Raising a lower bound with T1 and T2 operators, a few at a time: 6 electrons in 5 orbitals of trimethylamine with its C4–H13 bond stretched to 2.80 Å

Trimethylamine (C₃H₉N, SMILES CN(C)C, with its heavy atoms numbered from the left), with its C4–H13 bond stretched from 1.10 to 2.80 Å. Bond lengths in Å: N–C4 1.45; C4–H12 1.09. We keep 6 electrons in 5 atom-centred combinations of RHF/cc-pVDZ orbitals, and freeze the other 28. They are 1 = sp(C4→H12), 2 = s(H12), 3 = p(C4→H13), 4 = s(H13), 5 = sp(N).

Let a_p and b_p remove an up and a down electron from orbital p, and E_pq = a_p†a_q + b_p†b_q. Then H = Σ h_pq E_pq + ½ Σ (pq|rs) (E_pq E_rs − δ_qr E_ps) is defined by these rounded integrals, with h_pq = h_qp and (pq|rs) = (qp|rs) = (rs|pq). Any others are set to zero. That can drop small repulsion integrals, apart from their mean field, which we add to h. With that and the rounding, this H is only a model of the active space. Energies are in millihartree.
h11 = −2299, h22 = −1857, h33 = −2082, h44 = −1331, h55 = −2156, h12 = −431, h13 = −21, h14 = 1, h15 = −13, h23 = 48, h24 = −4, h25 = −2, h34 = 12, h35 = 124, h45 = 4
(11|11) = 824, (11|22) = 506, (11|33) = 585, (11|44) = 197, (11|55) = 305, (22|22) = 805, (22|33) = 362, (22|44) = 163, (22|55) = 241, (33|33) = 583, (33|44) = 225, (33|55) = 302, (44|44) = 536, (44|55) = 149, (55|55) = 769
(12|12) = 16, (13|13) = 62, (23|23) = 7, (34|34) = 7, (35|35) = 4, (45|45) = 2
(11|12) = 9, (11|13) = −2, (11|14) = −3, (11|15) = −8, (11|23) = −2, (11|24) = −3, (11|25) = −4, (11|34) = −33, (11|35) = 10, (11|45) = −6, (22|12) = 28, (22|13) = −10, (22|15) = −5, (22|23) = −25, (22|24) = −11, (22|25) = −7, (22|34) = −13, (22|35) = 2, (22|45) = −2, (33|12) = −10, (33|13) = 11, (33|14) = −2, (33|23) = 10, (33|25) = −2, (33|34) = −22, (33|35) = 9, (33|45) = −6, (44|13) = 12, (44|23) = 6, (44|24) = 2, (44|34) = −7, (44|35) = 6, (44|45) = −12, (55|12) = −2, (55|13) = −22, (55|14) = 4, (55|15) = −4, (55|23) = −2, (55|25) = 5, (55|34) = −13, (55|35) = −7, (55|45) = −10
(12|23) = −4, (13|14) = −7, (13|15) = 4, (13|23) = 2, (13|34) = 4, (13|35) = 4

E₀ is the lowest energy of this finite-basis H for N↑ = 3 up and N↓ = 3 down electrons. Write u_p = a_p†a_p and d_p = b_p†b_p for the occupations. ⟨H⟩ is linear in the moments, the expectation values of normal-ordered products, which make up the reduced density matrices (RDMs). As H is real, we can take the state to be real, so that a product and its adjoint have the same moment. We also average every state over exchanging up and down, so that ⟨d1⟩ = ⟨u1⟩ and so on. Minimizing ⟨H⟩ over all values of the moments that meet a chosen set of necessary conditions is a semidefinite program, and gives a lower bound (the variational 2-RDM method, or bootstrap).

The N-representability conditions that we impose are:
- Sum rules: ⟨(N↑ − 3)X⟩ = ⟨(N↓ − 3)X⟩ = 0, where X is 1, a_p†a_q or b_p†b_q.
- The square O†O has ⟨O†O⟩ ≥ 0 for every real combination O of the operators in a chosen basis, so that their moment matrix ⟨A†B⟩ is positive semidefinite. It has a block for each way of changing N↑ and N↓, up to exchanging them: a†a (with b†b and 1), a†b, aa, ba, a†a†, a†b†, a and a†. Complete blocks give the P (pair), Q (hole pair) and G (particle–hole) conditions.

For a cubic operator O, the three-body terms cancel in the anticommutator {O†, O} = O†O + OO†, which we take as its square. So ⟨{O†, O}⟩ ≥ 0 is one more condition on the same moments (Erdahl). Cubic operators in the basis get blocks of their own, with entries ⟨{A†, B}⟩. The blocks are a†aa (with b†ba) and b†aa, which if complete give the T2 condition, and aaa and baa, which give T1.

This H is small enough to diagonalize, so we do that first. To make a trial state, we take the main kets of the exact lowest state, and optimize and round their amplitudes. This trial state, which we don't normalize, gives an upper bound. In its kets, pq creates the singlet pair a_p†b_q† + a_q†b_p†, and pp creates a_p†b_p†.
ψ = 500|12 34 55⟩ + 459|11 34 55⟩ + 361|22 34 55⟩ + 354|11 44 55⟩ + 322|12 44 55⟩ + 202|22 44 55⟩ + 197|12 33 45⟩ − 184|12 35 44⟩ − 178|11 35 44⟩ + 172|11 33 45⟩ + 160|22 33 45⟩ + 147|12 33 55⟩ + 133|11 33 55⟩ − 125|22 35 44⟩ + 114|22 33 55⟩ − 67|11 24 55⟩ + 49|12 33 44⟩ + 47|14 22 55⟩ + 46|11 33 44⟩ + 37|22 33 44⟩ − 25|33 44 55⟩ + 24|13 24 55⟩ + 21|11 24 35⟩ + 16|23 44 55⟩ − 14|24 33 55⟩ − 13|14 22 35⟩ − 10|11 23 55⟩ − 10|13 25 44⟩ − 7|15 33 44⟩ + 6|11 25 44⟩ − 6|15 22 44⟩ + 5|13 22 45⟩ + 5|13 22 55⟩ + 5|13 44 55⟩ − 4|11 22 45⟩ − 4|11 23 45⟩ − 4|11 24 33⟩ − 3|11 25 33⟩
Its energy is U ≈ −7961.342, and its correlation energy, counted from the determinant of its most occupied natural orbitals, is 68. The orbitals hold 1.12, 0.89, 0.99, 1.20 and 1.80 electrons. By the gap we mean U minus the lower bound, and by a gain or loss a rise or fall of the lower bound. We also use E₀ to judge our progress and decide when to stop.

We start with every linear and quadratic operator in the basis. The bound is then −7963.344.

At each step we look for single operators or small groups that would rule out the current minimizer, and shortlist them, mainly by cheap estimates that use ψ. We try each candidate by solving again, and keep the one that raises the bound most per operator. Those that we show or work through are picked afterwards: the winner, and a sample that favours large gains and violations. Choices are made before rounding, and ties or very near ties are broken arbitrarily. Gains, losses and computed bounds follow from the rounded gaps, so a very small gain or loss shows as zero. Moments, matrix entries, weights and other diagnostics are each rounded from unrounded values, so they can disagree in the last digits, or show as zero when small. Numbers are computed in floating point unless they are called proved. Proved bounds are rounded outwards, and the windows between them come from the printed numbers, as do percentages. By the minimizer we mean the optimal moments, taken near their analytic centre if they aren't unique.

The dual solution is a certificate: it writes ⟨H⟩ as the bound plus nonnegative terms, such as weighted squares. A term's slack is its value in ψ, so the slacks add up to the gap and show where the bound, or ψ, falls short. In a tight certificate, an operator's square can therefore have a large weight only if the operator nearly annihilates ψ. A certificate's split into squares isn't unique, so squares that we quote in different places can come from different splits. If a square averages to −v at the minimizer, forcing it up to zero should raise the bound by about kv²/2, where k is its stiffness. A new operator often gains more than that, since it allows other squares too. One extra solve gives the stiffness of every square: 1/k = gᵀ(∇²Φ)⁻¹g, where g is the gradient of that average with respect to the independent moments, and Φ = −μ Σ log det is the interior-point solver's barrier, summed over the blocks and scalar inequalities, at the central path's point with μ = gap/200.

Step 1. The gap is 2.002. We try 13 candidates, and show 6.
Slack in each block or other part of the certificate, leaving out any that rounds to zero: a†a 1.08, a†b 0.41, ba 0.12, a†a† 0.09, a†b† 0.30.
Terms with most slack, taking at most one from each block: the square of u1 + d1 + 0.84 u2 − 1.77 + … with weight 57 has 0.5; the square of a1†b1 + 0.63 a2†b2 + 0.36 a2†b1 + 0.29 a3†b4 + … with weight 229 has 0.25; the square of a1†b1† + 0.68 a1†b2† + 0.68 a2†b1† + 0.67 a2†b2† + … with weight 113 has 0.11.
The off-diagonal moments that lower the minimizer's energy most, relative to ψ, are ⟨a1†b3†b1a3⟩ = −0.016 (−0.010 in ψ; coefficient 124 in ⟨H⟩, counting every term with this moment), ⟨a1†b1†b3a3⟩ = −0.0067 (−0.0032 in ψ; coefficient 124 in ⟨H⟩) and ⟨a1†b1†b4a3⟩ = 0.012 (0.005 in ψ; coefficient −28 in ⟨H⟩).
add | lowest eigenvector of the enlarged matrix | eigenvalue −v | eigenvector's square in ψ | k | kv²/2 | gain
b1†a4a1, b2†a2a1, b2†a4a2 | 0.7 b1†a4a1 + 0.6 b2†a4a2 − 0.3 b2†a2a1 | −0.00068 | 0.00027 | 500000 | 0.12 | 0.161
b1†a4a1, b2†a4a2 | 0.7 b1†a4a1 + 0.7 b2†a4a2 | −0.00049 | 0.00036 | 720000 | 0.086 | 0.102
b1†a4a1, b2†a4a2, b4†a2a1 | 0.7 b1†a4a1 + 0.6 b2†a4a2 − 0.4 b4†a2a1 | −0.00061 | 0.00044 | 590000 | 0.11 | 0.144
b1†a3a2, b3†a3a2, b4†a2a1 | b4†a2a1 − 0.05 b1†a3a2 − 0.017 b3†a3a2 | −0.00071 | 0.00051 | 430000 | 0.11 | 0.191
b1†a3a2, b4†a2a1 | b4†a2a1 − 0.05 b1†a3a2 | −0.00062 | 0.00064 | 390000 | 0.075 | 0.118
b3a2a1, b5a2a1, b1a3a2 | 0.9 b3a2a1 + 0.3 b5a2a1 − 0.06 b1a3a2 | −0.0010 | 0.00051 | 270000 | 0.14 | 0.196
We keep b3a2a1, b5a2a1 and b1a3a2. To see why b3a2a1 and b1a3a2 go together, note that (b3a2a1)†|13 24 55⟩ = (b1a3a2)†|12 34 55⟩. These kets have amplitudes 24 and 500 in ψ, so they cancel in the adjoint of b3a2a1 − 0.048 b1a3a2. Its square averages to 0.00074 in ψ, against 0.0011 for b3a2a1 alone. The new certificate has b1a3a2 in the square of b3a2a1 + 0.34 b5a2a1 − 0.05 b1a3a2, with weight 343, and its cross terms with b1a3a2 supply 37 of the coefficient 124 of ⟨a1†b3†b1a3⟩ in ⟨H⟩.

Step 2. The gap is 1.806. We try 31 candidates, and show 11.
(a) The minimizer has ⟨u1d3⟩ = 0.2594 (0.2624 in ψ). For A = b3a2a1, B = b5a2a1, C = b1a3a2 and D = b3a4a2,
⟨{A†, A}⟩ = 1 − ⟨u1⟩ − ⟨u2⟩ − ⟨u3⟩ + ⟨u1u2⟩ + ⟨u1d3⟩ + ⟨u2d3⟩ = 0.00103
⟨{A†, B}⟩ = −⟨a3†a5⟩ + ⟨d1a3†a5⟩ + ⟨d2a3†a5⟩ = −0.00084, ⟨{B†, B}⟩ = 1 − ⟨u1⟩ − ⟨u2⟩ − ⟨u5⟩ + ⟨u1u2⟩ + ⟨u1d5⟩ + ⟨u2d5⟩ = 0.0029
⟨{A†, C}⟩ = −⟨a1†b3†b1a3⟩ = 0.0139, ⟨{B†, C}⟩ = −⟨a1†b3†b1a5⟩ = 0.0027, ⟨{C†, C}⟩ = 1 − ⟨u1⟩ − ⟨u2⟩ − ⟨u3⟩ + ⟨u1d2⟩ + ⟨u1d3⟩ + ⟨u2u3⟩ = 0.274
⟨{A†, D}⟩ = ⟨a1†a4⟩ − ⟨u2a1†a4⟩ − ⟨d3a1†a4⟩ = −0.0117, ⟨{B†, D}⟩ = −⟨a1†b5†b3a4⟩ = 0.008, ⟨{C†, D}⟩ = ⟨a1†b3†b4a3⟩ = 0.009, ⟨{D†, D}⟩ = 1 − ⟨u2⟩ − ⟨u3⟩ − ⟨u4⟩ + ⟨u2u4⟩ + ⟨u2d3⟩ + ⟨u3d4⟩ = 0.37
So O = A + 0.2B − 0.05C + 0.03D has ⟨{O†, O}⟩ = −0.00025, against 0.00032 in ψ.
Adding b3a4a2 would give the enlarged matrix the lowest eigenvalue −0.00023, whose eigenvector's square has stiffness 2300000, which suggests a gain of 0.061. It gains 0.076.
(b) The minimizer has ⟨u1d3⟩ = 0.2594 (0.2624 in ψ). For A = b3a2a1, B = b3a3a1 and C = b1a3a2,
⟨{A†, A}⟩ = 1 − ⟨u1⟩ − ⟨u2⟩ − ⟨u3⟩ + ⟨u1u2⟩ + ⟨u1d3⟩ + ⟨u2d3⟩ = 0.00103
⟨{A†, B}⟩ = −⟨a2†a3⟩ + ⟨u1a2†a3⟩ + ⟨d3a2†a3⟩ = −0.0068, ⟨{B†, B}⟩ = 1 − ⟨u1⟩ − 2⟨u3⟩ + ⟨u1u3⟩ + ⟨u1d3⟩ + ⟨u3d3⟩ = 0.124
⟨{A†, C}⟩ = −⟨a1†b3†b1a3⟩ = 0.0139, ⟨{B†, C}⟩ = ⟨a1†b2†b1a3⟩ = 0.012, ⟨{C†, C}⟩ = 1 − ⟨u1⟩ − ⟨u2⟩ − ⟨u3⟩ + ⟨u1d2⟩ + ⟨u1d3⟩ + ⟨u2u3⟩ = 0.274
So O = A + 0.06B − 0.05C has ⟨{O†, O}⟩ = −0.00012, against 0.00043 in ψ.
Adding b3a3a1 would give eigenvalue −0.00020 and stiffness 2100000, so we expect 0.042. It gains 0.061.
Gains from other candidates: b1†a4a1 and b2†a4a2 → 0.042; b1†a4a1, b2†a4a2 and b4†a4a1 → 0.075; b2a3a1 → 0.007; b2a3a1 and b4a3a2 → 0.092; b1a5a1 → 0.014; b4a3a2 → 0.061; b1a4a2 → 0.012; b5a4a2 → 0.019; b1a5a2 → 0.007.
We keep b3a4a2, which takes three electrons from s(H12), p(C4→H13) and s(H13).

Step 3. The gap is 1.730. We try 31 candidates, and show 8.
The minimizer has ⟨u1d4⟩ = 0.350 (0.346 in ψ) and ⟨a1†b2†b1a2⟩ = 0.2883 (0.2867 in ψ; coefficient 32 in ⟨H⟩). For A = b1†a4a1 and B = b2†a4a2,
⟨{A†, A}⟩ = ⟨u1⟩ + ⟨u1u4⟩ − ⟨u1d1⟩ − ⟨u1d4⟩ = 0.27361
⟨{A†, B}⟩ = −⟨a1†b2†b1a2⟩ = −0.28833, ⟨{B†, B}⟩ = ⟨u2⟩ + ⟨u2u4⟩ − ⟨u2d2⟩ − ⟨u2d4⟩ = 0.30324
So O = A + 0.95B has ⟨{O†, O}⟩ = −0.00054, against 0.00063 in ψ.
Adding b1†a4a1 and b2†a4a2 would give eigenvalue −0.00029 and stiffness 890000, so we expect 0.037. They gain 0.048, though neither helps alone.
Other candidates:
add | eigenvector | −v | in ψ | k | kv²/2 | gain
b1†a4a1, b1†a3a2, b2†a4a1, b2†a3a2, b4†a2a1 | b4†a2a1 − 0.09 b1†a3a2 + 0.07 b2†a4a1 − 0.06 b2†a3a2 + … | −0.00091 | 0.00055 | 300000 | 0.12 | 0.168
b1a2a1, b3a4a1, b3a4a3, b4a4a3, b5a4a3 | 0.6 b4a4a3 − 0.5 b3a4a3 + 0.5 b3a2a1 + 0.3 b1a2a1 + … | −0.0010 | 0.00047 | 440000 | 0.22 | 0.277
b2a3a1 | 0.6 b3a2a1 − 0.6 b1a3a2 + 0.5 b2a3a1 + 0.2 b5a2a1 + … | −0.00026 | 0.00056 | 120000 | 0.004 | 0.017
b1a4a1 | b3a2a1 + 0.2 b5a2a1 − 0.06 b1a3a2 + 0.019 b1a4a1 + … | −0.000040 | 0.00025 | 12000000 | 0.010 | 0.016
b3a4a1, b3a4a3, b4a4a3, b5a4a3 | 0.6 b4a4a3 − 0.6 b3a4a3 + 0.5 b3a2a1 − 0.1 b5a4a3 + … | −0.00070 | 0.00052 | 470000 | 0.12 | 0.221
b2a4a2 | b3a2a1 + 0.2 b5a2a1 − 0.07 b1a3a2 + 0.03 b2a4a2 + … | −0.000088 | 0.00022 | 9400000 | 0.036 | 0.035
b2a5a2 | b3a2a1 + 0.3 b5a2a1 − 0.06 b1a3a2 − 0.019 b2a5a2 + … | −0.000047 | 0.00027 | 7300000 | 0.008 | 0.015
We keep b1a2a1, b3a4a1, b3a4a3, b4a4a3 and b5a4a3. The new certificate has b3a4a1 in the square of b3a2a1 + 0.53 b4a4a3 − 0.49 b3a4a3 − 0.04 b3a4a1 + …, with weight 381, and its cross terms with b3a4a1 supply −16 of the coefficient −84 of ⟨a1†a3⟩ in ⟨H⟩.

Step 4. The gap is 1.453. We try 32 candidates, and show 9.
Terms with most slack: the square of u2 + d2 − 0.39 u3 − 1.08 + … with weight 127 has 0.24; the square of b3a2a1 + 0.53 b4a4a3 − 0.49 b3a4a3 + 0.2 b5a2a1 + … with weight 381 has 0.18; the square of a1†b1† + 0.62 a5†b5† + 0.57 a1†b2† + 0.57 a2†b1† + … with weight 104 has 0.08.
Off the diagonal, the energy is lowered most by ⟨a1†b1†b3a3⟩ = −0.008 (−0.003 in ψ; coefficient 124 in ⟨H⟩), ⟨a3†a5⟩ = −0.2193 (−0.2184 in ψ; coefficient 496 in ⟨H⟩) and ⟨a1†b3†b1a3⟩ = −0.0130 (−0.0100 in ψ; coefficient 124 in ⟨H⟩).
The minimizer has ⟨u1d4⟩ = 0.350 (0.346 in ψ). For A = b1†a4a1 and B = b2†a4a2,
⟨{A†, A}⟩ = ⟨u1⟩ + ⟨u1u4⟩ − ⟨u1d1⟩ − ⟨u1d4⟩ = 0.27366
⟨{A†, B}⟩ = −⟨a1†b2†b1a2⟩ = −0.28784, ⟨{B†, B}⟩ = ⟨u2⟩ + ⟨u2u4⟩ − ⟨u2d2⟩ − ⟨u2d4⟩ = 0.30223
So O = A + 0.95B has ⟨{O†, O}⟩ = −0.00047, against 0.00063 in ψ.
Adding b1†a4a1 and b2†a4a2 would give eigenvalue −0.00025 and stiffness 820000, so we expect 0.026. They gain 0.029, though neither helps alone.
Other candidates:
add | eigenvector | −v | in ψ | k | kv²/2 | gain
b2a2a1 | 0.9 b2a2a1 − 0.4 b1a2a1 − 0.3 b3a2a1 + 0.2 b5a2a1 + … | −0.00032 | 0.00038 | 600000 | 0.031 | 0.036
b4a3a1 | 0.8 b3a2a1 + 0.3 b4a4a3 − 0.3 b3a4a3 + 0.021 b4a3a1 + … | −0.000029 | 0.00027 | 6100000 | 0.003 | 0.008
b2a4a1 | 0.7 b3a2a1 − 0.4 b1a2a1 + 0.4 b4a4a3 − 0.05 b2a4a1 + … | −0.00026 | 0.00052 | 820000 | 0.028 | 0.056
b1a5a1, b2a5a1 | 0.7 b1a2a1 − 0.4 b3a2a1 − 0.3 b5a2a1 + 0.2 b1a5a1 + … | −0.00083 | 0.00043 | 400000 | 0.14 | 0.139
b1a5a1, b2a3a2 | 0.8 b1a2a1 − 0.4 b3a2a1 − 0.3 b5a2a1 − 0.2 b4a4a3 + … | −0.00075 | 0.00044 | 500000 | 0.14 | 0.148
b1a4a2 | 0.7 b3a2a1 − 0.4 b1a2a1 + 0.3 b4a4a3 − 0.04 b1a4a2 + … | −0.00023 | 0.00049 | 950000 | 0.025 | 0.052
b2a5a2 | 0.9 b3a2a1 + 0.3 b5a2a1 + 0.2 b4a4a3 − 0.03 b2a5a2 + … | −0.000067 | 0.00038 | 2200000 | 0.005 | 0.017
b4a5a3 | 0.6 b3a2a1 + 0.6 b3a4a3 − 0.4 b1a2a1 − 0.2 b4a5a3 + … | −0.000071 | 0.00077 | 530000 | 0.001 | 0.002
We keep b1a5a1 and b2a3a2. The new certificate has b1a5a1 in the square of b1a2a1 − 0.34 b3a2a1 − 0.31 b4a4a3 + 0.06 b1a5a1 + …, with weight 317.

Step 5. The gap is 1.305. We try 29 candidates.
Slack by part: a†a 0.64, a†b 0.12, ba 0.09, a†a† 0.08, a†b† 0.12, baa 0.26.
As a check, we then solve for each operator not yet in block baa, with these gains: b2a2a1 → 0.089; b4a2a1 → 0.006; b1a3a1 → 0.002; b2a3a1 → 0.029; b3a3a1 → 0.017; b4a3a1 → 0.024; b5a3a1 → 0.003; b1a4a1 → 0.012; b2a4a1 → 0.020; b4a4a1 → 0.004; b5a4a1 → 0.008; b2a5a1 → 0.040; b3a5a1 → 0.025; b4a5a1 → 0.002; b5a5a1 → 0.000; b3a3a2 → 0.032; b4a3a2 → 0.013; b5a3a2 → 0.000; b1a4a2 → 0.018; b2a4a2 → 0.027; b4a4a2 → 0.013; b5a4a2 → 0.012; b1a5a2 → 0.017; b2a5a2 → 0.000; b3a5a2 → 0.016; b4a5a2 → 0.001; b5a5a2 → 0.000; b1a4a3 → 0.007; b2a4a3 → 0.003; b1a5a3 → 0.002; b2a5a3 → 0.004; b3a5a3 → 0.003; b4a5a3 → 0.004; b5a5a3 → 0.000; b1a5a4 → 0.003; b2a5a4 → 0.004; b3a5a4 → 0.002; b4a5a4 → 0.003; b5a5a4 → 0.001.
The best of these is also the best of our candidates. We keep b2a2a1, which takes three electrons from sp(C4→H12) and s(H12).

Step 6. The gap is 1.216. We try 31 candidates, and show 8.
The minimizer has ⟨u1d4⟩ = 0.3480 (0.3459 in ψ). For A = b1†a4a1 and B = b2†a4a2,
⟨{A†, A}⟩ = ⟨u1⟩ + ⟨u1u4⟩ − ⟨u1d1⟩ − ⟨u1d4⟩ = 0.27682
⟨{A†, B}⟩ = −⟨a1†b2†b1a2⟩ = −0.28753, ⟨{B†, B}⟩ = ⟨u2⟩ + ⟨u2u4⟩ − ⟨u2d2⟩ − ⟨u2d4⟩ = 0.29843
So O = A + 0.96B has ⟨{O†, O}⟩ = −0.00020, against 0.00055 in ψ.
Adding b1†a4a1 and b2†a4a2 would give eigenvalue −0.00011 and stiffness 870000, so we expect 0.005. They gain 0.006, though neither helps alone.
Other candidates:
add | eigenvector | −v | in ψ | k | kv²/2 | gain
b2a3a1 | 0.6 b3a2a1 − 0.5 b1a3a2 + 0.5 b2a3a1 + 0.3 b1a2a1 + … | −0.00079 | 0.00040 | 90000 | 0.028 | 0.035
b4a3a1 | 0.6 b3a2a1 + 0.5 b2a2a1 + 0.4 b4a4a3 + 0.03 b4a3a1 + … | −0.000082 | 0.00035 | 3500000 | 0.012 | 0.024
b5a3a1 | 0.9 b2a2a1 + 0.4 b3a2a1 − 0.2 b1a2a1 − 0.022 b5a3a1 + … | −0.000032 | 0.00036 | 2900000 | 0.001 | 0.004
b1a4a1, b2a4a1, b2a4a2 | 0.5 b1a4a1 − 0.5 b2a4a2 − 0.4 b4a4a3 + 0.4 b3a4a3 + … | −0.0010 | 0.00041 | 170000 | 0.085 | 0.149
b1a4a1, b2a4a2 | 0.5 b4a4a3 − 0.4 b3a4a3 − 0.4 b1a4a1 + 0.4 b2a4a2 + … | −0.00086 | 0.00058 | 180000 | 0.067 | 0.121
b2a4a2 | 0.9 b3a2a1 − 0.3 b2a2a1 + 0.2 b5a2a1 + 0.05 b2a4a2 + … | −0.00014 | 0.00020 | 2700000 | 0.026 | 0.040
b1a5a2 | 0.6 b3a2a1 − 0.4 b1a2a1 + 0.4 b4a4a3 + 0.1 b1a5a2 + … | −0.000081 | 0.00034 | 2400000 | 0.008 | 0.015
We keep b1a4a1 and b2a4a2. The new certificate has b1a4a1 in the square of b2a2a1 + 0.39 b4a4a3 − 0.35 b3a4a3 − 0.21 b1a4a1 + …, with weight 246.

Step 7. The gap is 1.095. We try 31 candidates, and show 5.
Gains from some candidates: b1†a4a1, b2†a2a1 and b2†a4a2 → 0.032; b1a3a1 → 0.040; b2a4a1 → 0.028; b3a5a1 → 0.024; b1a4a3 → 0.011.
A larger group can help where its members can't. So when progress is slow, we may also add many of a block's operators at once, and repeatedly drop those that the certificate needs least. Of the groups along the way that are small enough for one step (never over 14) and keep over 15% of the gain that the pruning starts with, we take the one that gains most per operator. Blocks that are hardly violated or lack fewer than four operators are left out. A dash means that the operators added gain too little to be worth pruning, or that pruning left no such group. In block a†aa the pruning starts from only 64 of the missing operators.
block | lowest eigenvalue if complete | missing operators | gain from all | group left by pruning | its gain | per operator
a†aa | −0.0030 | 175 | 1.044 | – | – | –
b†aa | −0.0019 | 50 | 0.889 | – | – | –
baa | −0.0017 | 36 | 0.755 | b2a3a1, b2a5a1, b3a5a1, b1a5a2, b2a5a2, b3a5a3, b5a5a3 | 0.281 | 0.040
We keep b2a3a1, b2a5a1, b3a5a1, b1a5a2, b2a5a2, b3a5a3 and b5a5a3.
Along the way we also measured b3a5a3 and b5a5a3 together, which would have gained 0.087. That is more per operator than our choice, but we passed them over for gaining too little in all.

Step 8. The gap is 0.814. We try 30 candidates, and show 9.
add | eigenvector | −v | in ψ | k | kv²/2 | gain
b1a3a1 | 0.6 b1a2a1 + 0.5 b3a2a1 + 0.3 b1a3a1 − 0.3 b2a3a2 + … | −0.00029 | 0.00017 | 160000 | 0.007 | 0.021
b4a3a1 | 0.5 b3a4a3 − 0.5 b4a4a3 + 0.4 b1a4a1 − 0.04 b4a3a1 + … | −0.000076 | 0.00046 | 1600000 | 0.005 | 0.008
b2a4a1 | 0.5 b1a4a1 − 0.5 b2a4a2 + 0.4 b1a2a1 − 0.07 b2a4a1 + … | −0.00024 | 0.00025 | 1100000 | 0.032 | 0.037
b4a4a1, b5a4a1, b1a4a2 | 0.5 b1a4a1 − 0.4 b2a4a2 − 0.4 b4a4a3 + 0.4 b3a4a3 + … | −0.00043 | 0.00027 | 210000 | 0.019 | 0.067
b5a5a1 | 0.6 b3a5a3 − 0.3 b3a4a3 − 0.3 b2a5a1 − 0.03 b5a5a1 + … | −0.00014 | 0.00037 | 1200000 | 0.012 | 0.017
b1a4a2 | 0.5 b1a4a1 − 0.4 b2a4a2 + 0.4 b1a2a1 − 0.07 b1a4a2 + … | −0.00024 | 0.00022 | 1100000 | 0.032 | 0.038
b5a5a2 | 0.6 b3a5a3 − 0.4 b3a4a3 + 0.3 b1a2a1 − 0.03 b5a5a2 + … | −0.00011 | 0.00039 | 1200000 | 0.007 | 0.013
b1a4a3 | 0.6 b2a2a1 − 0.5 b3a4a3 + 0.4 b4a4a3 − 0.04 b1a4a3 + … | −0.000042 | 0.00028 | 5100000 | 0.004 | 0.012
b2a5a3 | 0.5 b3a4a3 − 0.5 b3a5a3 − 0.4 b2a2a1 + 0.07 b2a5a3 + … | −0.00015 | 0.00029 | 980000 | 0.011 | 0.021
We keep b1a4a2, which takes three electrons from sp(C4→H12), s(H12) and s(H13).

Step 9. The gap is 0.776. We try 29 candidates, and show 6.
Slack by part: a†a 0.29, a†b 0.09, ba 0.02, a†a† 0.05, a†b† 0.07, baa 0.26.
Terms with most slack: the square of u3 + d3 − 0.58 a5†a3 − 0.98 + … with weight 101 has 0.13; the square of b3a2a1 − 0.63 b1a2a1 − 0.6 b3a4a3 − 0.48 b1a3a2 + … with weight 230 has 0.12.
add | eigenvector | −v | in ψ | k | kv²/2 | gain
b4a2a1, b4a3a2 | 0.7 b4a2a1 + 0.3 b2a4a2 − 0.3 b1a4a1 + 0.2 b1a5a1 + … | −0.00039 | 0.00028 | 60000 | 0.005 | 0.029
b1a3a1 | 0.5 b2a3a2 − 0.4 b1a3a1 − 0.4 b3a2a1 + 0.3 b1a3a2 + … | −0.00047 | 0.00022 | 130000 | 0.014 | 0.044
b5a3a1 | 0.5 b1a4a1 − 0.5 b2a4a2 + 0.4 b3a4a3 − 0.04 b5a3a1 + … | −0.000059 | 0.00037 | 940000 | 0.002 | 0.003
b4a4a1, b5a4a1 | 0.4 b1a2a1 − 0.4 b1a4a1 + 0.4 b2a4a2 + 0.4 b4a4a1 + … | −0.00030 | 0.00031 | 250000 | 0.011 | 0.029
b4a3a2 | 0.6 b1a4a1 − 0.6 b2a4a2 + 0.3 b3a4a3 − 0.05 b4a3a2 + … | −0.00010 | 0.00034 | 1300000 | 0.007 | 0.012
b5a4a2 | 0.5 b1a4a1 − 0.5 b2a4a2 − 0.4 b4a4a3 − 0.021 b5a4a2 + … | −0.000062 | 0.00021 | 3600000 | 0.007 | 0.009
We keep b1a3a1, which takes three electrons from sp(C4→H12) and p(C4→H13). The new certificate has b1a3a1 in the square of b1a4a1 − 0.9 b2a4a2 + 0.74 b2a3a2 − 0.65 b1a3a1 + …, with weight 77, and its cross terms with b1a3a1 supply −100 of the coefficient −104 of ⟨u1a3†a4⟩ in ⟨H⟩.

Step 10. The gap is 0.732. We try 29 candidates, and show 10.
add | eigenvector | −v | in ψ | k | kv²/2 | gain
b4a2a1 | 0.6 b4a2a1 + 0.4 b1a4a1 − 0.3 b2a4a2 − 0.3 b1a2a1 + … | −0.00021 | 0.00022 | 55000 | 0.001 | 0.009
b4a4a1 | 0.6 b1a4a1 − 0.5 b2a4a2 − 0.4 b4a4a3 − 0.09 b4a4a1 + … | −0.00017 | 0.00023 | 1300000 | 0.019 | 0.033
b4a4a1, b5a4a1 | 0.4 b1a4a1 − 0.4 b2a4a2 − 0.3 b4a4a1 − 0.3 b4a4a3 + … | −0.00035 | 0.00029 | 210000 | 0.013 | 0.049
b5a4a1 | 0.5 b1a4a1 − 0.5 b2a4a2 − 0.4 b4a4a3 − 0.024 b5a4a1 + … | −0.000090 | 0.00021 | 2900000 | 0.012 | 0.020
b3a5a2 | 0.8 b2a2a1 + 0.3 b1a2a1 + 0.3 b2a3a2 − 0.07 b3a5a2 + … | −0.000035 | 0.00011 | 7300000 | 0.004 | 0.011
b5a5a2 | 0.4 b3a4a3 − 0.4 b3a5a3 − 0.4 b3a2a1 + 0.019 b5a5a2 + … | −0.000046 | 0.00032 | 3000000 | 0.003 | 0.008
b1a4a3 | 0.6 b2a2a1 − 0.5 b3a4a3 + 0.4 b4a4a3 − 0.04 b1a4a3 + … | −0.000036 | 0.00018 | 9300000 | 0.006 | 0.013
b2a5a3 | 0.5 b3a4a3 − 0.4 b2a2a1 − 0.4 b3a5a3 + 0.06 b2a5a3 + … | −0.00011 | 0.00020 | 2100000 | 0.013 | 0.022
b2a5a4 | 0.5 b2a2a1 + 0.5 b1a3a2 − 0.4 b2a3a1 − 0.011 b2a5a4 + … | −0.000016 | 0.00011 | 23000000 | 0.003 | 0.007
b5a5a4 | 0.4 b2a3a1 − 0.4 b1a4a1 − 0.3 b1a3a2 − 0.1 b5a5a4 + … | −0.000089 | 0.00023 | 560000 | 0.002 | 0.008
We keep b4a4a1, which takes three electrons from sp(C4→H12) and s(H13).

Step 11. The gap is 0.699. We try 29 candidates.
As a check, we then solve for each operator not yet in block baa, with these gains: b4a2a1 → 0.006; b3a3a1 → 0.007; b4a3a1 → 0.007; b5a3a1 → 0.007; b2a4a1 → 0.004; b5a4a1 → 0.016; b4a5a1 → 0.007; b5a5a1 → 0.012; b3a3a2 → 0.009; b4a3a2 → 0.005; b5a3a2 → 0.004; b4a4a2 → 0.021; b5a4a2 → 0.014; b3a5a2 → 0.010; b4a5a2 → 0.006; b5a5a2 → 0.010; b1a4a3 → 0.012; b2a4a3 → 0.005; b1a5a3 → 0.022; b2a5a3 → 0.018; b4a5a3 → 0.012; b1a5a4 → 0.005; b2a5a4 → 0.005; b3a5a4 → 0.010; b4a5a4 → 0.012; b5a5a4 → 0.008.
The best of these is also the best of our candidates. We keep b1a5a3, which takes three electrons from sp(C4→H12), p(C4→H13) and sp(N).

Step 12. The gap is 0.677. We try 29 candidates, and show 6.
add | eigenvector | −v | in ψ | k | kv²/2 | gain
b5a3a1 | 0.4 b3a5a3 + 0.3 b2a2a1 + 0.3 b1a5a1 + 0.04 b5a3a1 + … | −0.000051 | 0.00020 | 2200000 | 0.003 | 0.008
b4a5a1, b4a3a2 | 0.5 b4a4a1 − 0.4 b2a2a1 − 0.4 b4a3a2 − 0.4 b3a2a1 + … | −0.00049 | 0.00049 | 120000 | 0.014 | 0.034
b4a4a2 | 0.5 b1a4a1 − 0.5 b2a4a2 − 0.3 b2a2a1 + 0.2 b4a4a2 + … | −0.00012 | 0.00020 | 960000 | 0.007 | 0.024
b1a5a4 | 0.6 b3a5a3 − 0.4 b1a5a2 − 0.3 b2a3a2 + 0.03 b1a5a4 + … | −0.000061 | 0.00027 | 2300000 | 0.004 | 0.008
b3a5a4 | 0.6 b4a4a3 − 0.4 b1a4a1 − 0.3 b3a5a4 + 0.3 b2a4a2 + … | −0.00018 | 0.00018 | 430000 | 0.007 | 0.019
b4a5a4 | 0.6 b4a4a3 − 0.3 b1a4a1 + 0.3 b2a2a1 − 0.2 b4a5a4 + … | −0.00010 | 0.00015 | 720000 | 0.004 | 0.027
We keep b4a5a4, which takes three electrons from s(H13) and sp(N). Note that b4a4a3|12 35 44⟩ = −b4a5a4|12 44 55⟩. These kets have amplitudes −184 and 322 in ψ, so they cancel in b4a4a3 − 0.57 b4a5a4. Its square averages to 0.0048 in ψ, against 0.047 for b4a4a3 alone. The new certificate has b4a5a4 in the square of b2a2a1 + 0.5 b4a4a3 + 0.48 b1a2a1 − 0.16 b4a5a4 + …, with weight 427.

Step 13. The gap is 0.650. We try 29 candidates, and show 9.
add | eigenvector | −v | in ψ | k | kv²/2 | gain
b4a2a1 | 0.6 b4a2a1 + 0.4 b1a3a2 − 0.4 b3a2a1 − 0.4 b1a2a1 + … | −0.00019 | 0.00011 | 210000 | 0.004 | 0.014
b4a2a1, b2a4a1, b4a4a2 | 0.6 b4a2a1 + 0.4 b2a4a1 − 0.4 b1a4a2 − 0.3 b1a2a1 + … | −0.00038 | 0.00013 | 70000 | 0.005 | 0.041
b3a3a1 | 0.5 b3a5a3 − 0.4 b3a4a3 + 0.4 b1a2a1 + 0.1 b3a3a1 + … | −0.00011 | 0.00015 | 1300000 | 0.008 | 0.018
b4a3a2 | 0.5 b2a2a1 − 0.4 b1a4a1 − 0.3 b3a4a3 + 0.03 b4a3a2 + … | −0.000020 | 0.00013 | 7600000 | 0.002 | 0.005
b4a4a2 | 0.5 b1a4a1 − 0.4 b2a4a2 + 0.4 b3a2a1 + 0.2 b4a4a2 + … | −0.00010 | 0.00017 | 1300000 | 0.007 | 0.021
b5a4a2 | 0.6 b1a2a1 − 0.6 b2a2a1 + 0.3 b4a4a1 − 0.1 b5a4a2 + … | −0.00015 | 0.00020 | 760000 | 0.009 | 0.015
b4a5a2 | 0.6 b1a2a1 − 0.4 b1a4a1 + 0.3 b1a5a1 − 0.013 b4a5a2 + … | −0.000021 | 0.00019 | 16000000 | 0.004 | 0.007
b5a5a2 | 0.4 b1a4a1 − 0.4 b2a4a2 − 0.3 b3a2a1 + 0.016 b5a5a2 + … | −0.000039 | 0.00018 | 6400000 | 0.005 | 0.012
b3a5a4 | 0.5 b4a4a3 − 0.4 b1a4a1 + 0.4 b3a4a3 − 0.3 b3a5a4 + … | −0.00018 | 0.00018 | 450000 | 0.007 | 0.015
We keep b4a4a2, which takes three electrons from s(H12) and s(H13).

Step 14. The gap is 0.629. We try 31 candidates, and show 7.
Gains from some candidates: b4a2a1 → 0.015; b4a2a1, b5a3a1 and b2a4a1 → 0.032; b3a3a1 → 0.012; b2a4a1 → 0.013; b5a4a1 → 0.007; b2a5a3 → 0.007; b3a5a4 → 0.018.
We again add many operators at once and prune them. In block a†aa the pruning starts from only 64 of the missing operators.
block | lowest eigenvalue if complete | missing operators | gain from all | group left by pruning | its gain | per operator
a†aa | −0.0019 | 175 | 0.578 | – | – | –
b†aa | −0.0010 | 50 | 0.441 | b1†a2a1, b2†a2a1, b2†a4a1, b2†a5a1, b3†a4a1, b3†a3a2, b3†a4a2, b3†a4a3, b4†a3a1, b4†a5a1, b4†a3a2, b5†a4a1, b5†a5a2, b5†a4a3 | 0.069 | 0.0049
baa | −0.00089 | 23 | 0.289 | b3a3a1, b5a4a1, b5a5a1, b3a3a2, b5a3a2, b5a4a2, b3a5a2 | 0.135 | 0.019
We keep b3a3a1, b5a4a1, b5a5a1, b3a3a2, b5a3a2, b5a4a2 and b3a5a2.

In tables, O combines the new operators, and perhaps some already in the basis, so that its square has a negative average at the minimizer.

Steps 15 and 16, showing only what we keep:
step | gap | add | O | ⟨{O†, O}⟩ | in ψ | gain
15 | 0.494 | b3a5a4 | (no short one found with round coefficients and a sizeable violation) | – | – | 0.018
16 | 0.476 | b5a5a4 | (no short one found with round coefficients and a sizeable violation) | – | – | 0.022

Step 17. The gap is 0.454. We try 14 candidates, and show 4.
Gains from some candidates: b4a2a1 → 0.010; b2a4a1 → 0.013; b4a5a1 → 0.013; b4a5a3 → 0.013.
We again add many operators at once and prune them. In block a†aa the pruning starts from only 64 of the missing operators.
block | lowest eigenvalue if complete | missing operators | gain from all | group left by pruning | its gain | per operator
a†aa | −0.0017 | 175 | 0.403 | – | – | –
b†aa | −0.00084 | 50 | 0.275 | – | – | –
baa | −0.00064 | 14 | 0.114 | b4a2a1, b4a5a1, b4a5a3 | 0.042 | 0.014
We keep b4a2a1, b4a5a1 and b4a5a3.

Steps 18 to 24, showing only what we keep:
step | gap | add | O | ⟨{O†, O}⟩ | in ψ | gain
18 | 0.412 | b1a4a3 | (no short one found with round coefficients and a sizeable violation) | – | – | 0.012
19 | 0.400 | b2a5a3 | (no short one found with round coefficients and a sizeable violation) | – | – | 0.009
20 | 0.391 | b2a4a1 | (no short one found with round coefficients and a sizeable violation) | – | – | 0.009
21 | 0.382 | b5a3a1 | (no short one found with round coefficients and a sizeable violation) | – | – | 0.009
22 | 0.373 | b4a5a2 | (no short one found with round coefficients and a sizeable violation) | – | – | 0.009
23 | 0.364 | b4a3a1 | (no short one found with round coefficients and a sizeable violation) | – | – | 0.006
24 | 0.358 | b5a5a2 | (no short one found with round coefficients and a sizeable violation) | – | – | 0.006

At steps 1, 11, 15, 18, 19 and 23 we also tried adding many operators at once and pruning them, but got no better small group. With 46 operators added, the bound is −7961.694 and the gap is 0.352. We stop here, after trying two more steps and undoing them, because they gain little per operator. The first one's best candidate, b2a4a3, would gain only 0.003. Adding many operators at once and pruning them gives no better small group.

To judge what completing one block would gain, we can add up kv²/2 over the negative eigenvectors that it would have at the last minimizer:
block | lowest eigenvalue | Σ kv²/2 | gain
a†aa | −0.0012 | 1.1 | 0.301
b†aa | −0.00039 | 0.18 | 0.184
aaa | 0 | 0 | 0.000
baa | −0.000079 | 0.005 | 0.012
Completing every cubic block would leave a gap of 0.050.

To see which of the first 18 choices still matter, we take each out of the final basis in turn:
operators | gain when added | loss if removed now
b3a2a1, b5a2a1, b1a3a2 | 0.196 | 0.244
b3a4a2 | 0.076 | 0.033
b1a2a1, b3a4a1, b3a4a3, b4a4a3, b5a4a3 | 0.277 | 0.218
b1a5a1, b2a3a2 | 0.148 | 0.141
b2a2a1 | 0.089 | 0.101
b1a4a1, b2a4a2 | 0.121 | 0.103
b2a3a1, b2a5a1, b3a5a1, b1a5a2, b2a5a2, b3a5a3, b5a5a3 | 0.281 | 0.288
b1a4a2 | 0.038 | 0.008
b1a3a1 | 0.044 | 0.029
b4a4a1 | 0.033 | 0.085
b1a5a3 | 0.022 | 0.024
b4a5a4 | 0.027 | 0.030
b4a4a2 | 0.021 | 0.080
b3a3a1, b5a4a1, b5a5a1, b3a3a2, b5a3a2, b5a4a2, b3a5a2 | 0.135 | 0.156
b3a5a4 | 0.018 | 0.013
b5a5a4 | 0.022 | 0.017
b4a2a1, b4a5a1, b4a5a3 | 0.042 | 0.045
b1a4a3 | 0.012 | 0.008

A cheaper search takes the candidate with the highest score per operator at each step, without trying the others. Let −v be the lowest eigenvalue that the candidate's block would have at the minimizer, and s the average in ψ of that eigenvector's square. From the same start, each score picks up to 14 operators, and stops sooner if it finds no candidate that fits. These are its picks, and the gap after each:
By the violation v: b3a2a1, b5a2a1 and b1a3a2 → 1.806; b2a3a1 and b4a3a2 → 1.714; b1a2a1, b4a2a1, b2a4a1 and b4a4a2 → 1.590; b1a4a2 → 1.531; b2a2a1 → 1.463; b1a5a1 and b2a5a1 → 1.377; b2a3a2 → 1.226.
By the relative violation v/(v + s): b1†a4a1 and b2†a4a2 → 1.900; b2†a2a1 → 1.841; b1†a3a2 and b4†a2a1 → 1.720; b3†a3a2 → 1.655; b1†a2a1 → 1.601; b1†a3a1 → 1.550; b1†a5a1 → 1.416; b5†a2a1 → 1.366; b2†a4a1 → 1.310; b2†a3a2 → 1.276; b1†a5a2 → 1.232; b4†a3a2 → 1.180.
By their product v²/(v + s): b3a2a1, b5a2a1 and b1a3a2 → 1.806; b2a3a1, b4a3a2 and b2a4a2 → 1.666; b1a2a1, b4a2a1, b2a4a1 and b4a4a2 → 1.547; b1a4a2 → 1.484; b2a2a1 → 1.413; b1a3a1 and b2a3a2 → 1.357.
By the estimate kv²/2, capped at gap × v/(v + s): b1†a2a1, b2†a2a1, b3†a3a2 and b4†a4a1 → 1.798; b1†a4a1 and b2†a4a2 → 1.645; b3†a4a1 → 1.591; b3†a5a1 → 1.500; b1†a3a2 and b4†a2a1 → 1.400; b5†a4a1 and b5†a3a2 → 1.288; b1†a3a1 and b2†a4a1 → 1.191.
The search above, which also tried larger groups, left 1.095 after 14 operators.

The sum-of-squares certificate for the conditions that we chose, rounded to rational numbers and verified in exact arithmetic, proves E₀ ≥ −7961.695. These are some of its main squares:
weight | operator | slack
521 | b2a2a1 − 0.3 b3a4a3 + 0.25 b3a5a3 + 0.19 b4a4a3 + … | 0.029
351 | b3a2a1 + 0.34 b4a4a3 + 0.2 b3a5a3 − 0.19 b1a3a2 + … | 0.036
235 | b1a2a1 + 0.41 b3a5a3 + 0.25 b1a5a1 + 0.16 b5a5a3 + … | 0.014
144 | b1a4a1 − 0.96 b2a4a2 − 0.69 b1a5a1 + 0.55 b2a3a2 + … | 0.046
143 | b4a4a3 − 0.6 b3a4a3 + 0.37 b4a2a1 + 0.28 b3a5a3 + … | 0.016
117 | b1a3a2 − 0.89 b2a3a1 − 0.24 b2a5a1 + 0.21 b2a4a1 + … | 0.014
Note that b2a4a2|22 34 55⟩ = b1a4a1|11 34 55⟩. These kets have amplitudes 361 and 459 in ψ, so they cancel in b2a4a2 − 0.79 b1a4a1. Its square averages to 0.018 in ψ, against 0.19 for b2a4a2 alone.
Note that b4a4a3|12 35 44⟩ = −b3a4a3|12 33 45⟩. These kets have amplitudes −184 and 197 in ψ, so they cancel in b4a4a3 − 0.93 b3a4a3. Its square averages to 0.010 in ψ, against 0.047 for b4a4a3 alone.
Note that (b1a3a2)†|12 34 55⟩ = (b2a3a1)†|12 34 55⟩ and (b1a3a2)†|13 24 55⟩ = −(b2a3a1)†|12 34 55⟩. In ψ, |12 34 55⟩ and |13 24 55⟩ have amplitudes 500 and 24, so they cancel in the adjoint of b1a3a2 − 0.95 b2a3a1. Its square averages to 0.0009 in ψ, against 0.28 for b1a3a2 alone.

With the trial state, we have proved −7961.695 ≤ E₀ ≤ −7961.341, a window of 0.354, or 0.52% of ψ's correlation energy. Our earlier diagonalization gave E₀ ≈ −7961.384, so the lower bound is off by 0.311 and the upper by 0.043.